Squares of differential operators for a position-dependent mass

(a) On the line, with p = −i d/dx, let H = 2px²p + p² + (1/2)x⁴ + x². Enclose E₀, the infimum of ⟨H⟩.
(b) As in (a), with H = 2px²p + p² + x⁴ + x².
(c) As in (a), with H = 2px²p + p² + 6x⁴ + x².

Bounds are rounded outwards (lower ones down, upper ones up). Gaps and percentages come from the rounded numbers as printed.

(a) H is real, so take ψ real. Products are reduced by parts: ∫fψψ′ = −½∫f′ψ².

The squares
  (1/2)‖x²ψ − (1/2)ψ‖² = ⟨(1/2)x⁴ − (1/2)x² + 1/8⟩
  2‖xψ′‖² = ⟨2px²p⟩
  ‖ψ′ + (6/5)xψ‖² = ⟨p² + (36/25)x² − 6/5⟩
  (3/50)‖xψ‖² = ⟨(3/50)x²⟩
add up to ⟨H − 43/40⟩, so E₀ ≥ 43/40 > 1.07.

Mixing xψ′ into the squares does better:
  (1/2)‖x²ψ + 2xψ′ + (7/10)ψ‖² = ⟨2px²p + (1/2)x⁴ − (23/10)x² − 91/200⟩
  ‖ψ′ + (9/5)xψ‖² = ⟨p² + (81/25)x² − 9/5⟩
  (3/50)‖xψ‖² = ⟨(3/50)x²⟩
These add up to ⟨H − 451/200⟩, so E₀ ≥ 451/200 > 2.25.

The state e^(−3x²/4) has ⟨px²p⟩ = 3/4, ⟨p²⟩ = 3/4, ⟨x⁴⟩ = 1/3 and ⟨x²⟩ = 1/3, so E₀ ≤ 3/2 + 3/4 + 1/6 + 1/3 = 11/4 = 2.75.

So 2.25 ≤ E₀ ≤ 2.75, a gap of 31% of the height above the least value of H's Weyl symbol (1.60). Numerically (uncertified) E₀ ≈ 2.598. On the same scale the lower bounds 1.07 and 2.25 miss it by 96% and 22%, and the upper by 9.5%.

(b) The squares
  ‖x²ψ − (1/2)ψ‖² = ⟨x⁴ − x² + 1/4⟩
  2‖xψ′‖² = ⟨2px²p⟩
  ‖ψ′ + (7/5)xψ‖² = ⟨p² + (49/25)x² − 7/5⟩
  (1/25)‖xψ‖² = ⟨(1/25)x²⟩
add up to ⟨H − 23/20⟩, so E₀ ≥ 23/20 = 1.15.

Mixing xψ′ into the squares does better:
  ‖x²ψ + (7/5)xψ′ + (9/20)ψ‖² = ⟨(49/25)px²p + x⁴ − (33/10)x² − 171/400⟩
  (1/25)‖xψ′ + (1/2)ψ‖² = ⟨(1/25)px²p − 1/100⟩
  ‖ψ′ + (41/20)xψ‖² = ⟨p² + (1681/400)x² − 41/20⟩
  (39/400)‖xψ‖² = ⟨(39/400)x²⟩
These add up to ⟨H − 199/80⟩, so E₀ ≥ 199/80 > 2.48.

The state e^(−x²) has ⟨px²p⟩ = 3/4, ⟨p²⟩ = 1, ⟨x⁴⟩ = 3/16 and ⟨x²⟩ = 1/4, so E₀ ≤ 3/2 + 1 + 3/16 + 1/4 = 47/16 < 2.94.

So 2.48 ≤ E₀ ≤ 2.94, a gap of 26% of the height above the least value of H's Weyl symbol (1.79). Numerically (uncertified) E₀ ≈ 2.786. On the same scale the lower bounds 1.15 and 2.48 miss it by 91% and 17%, and the upper by 8.6%.

(c) The squares
  6‖x²ψ − (1/4)ψ‖² = ⟨6x⁴ − 3x² + 3/8⟩
  2‖xψ′‖² = ⟨2px²p⟩
  ‖ψ′ + 2xψ‖² = ⟨p² + 4x² − 2⟩
add up to ⟨H − 13/8⟩, so E₀ ≥ 13/8 = 1.625.

Mixing xψ′ into the squares does better:
  6‖x²ψ + (5/9)xψ′ + (1/6)ψ‖² = ⟨(50/27)px²p + 6x⁴ − 8x² − 7/18⟩
  (4/27)‖xψ′ + (3/4)ψ‖² = ⟨(4/27)px²p − 1/36⟩
  ‖ψ′ + 3xψ‖² = ⟨p² + 9x² − 3⟩
These add up to ⟨H − 41/12⟩, so E₀ ≥ 41/12 > 3.416.

The state e^(−3x²/2) has ⟨px²p⟩ = 3/4, ⟨p²⟩ = 3/2, ⟨x⁴⟩ = 1/12 and ⟨x²⟩ = 1/6, so E₀ ≤ 3/2 + 3/2 + 1/2 + 1/6 = 11/3 < 3.667.

So 3.416 ≤ E₀ ≤ 3.667, a gap of 9.6% of the height above the least value of H's Weyl symbol (2.61). Numerically (uncertified) E₀ ≈ 3.6070. On the same scale the lower bounds 1.625 and 3.416 miss it by 76% and 7.3%, and the upper by 2.3%.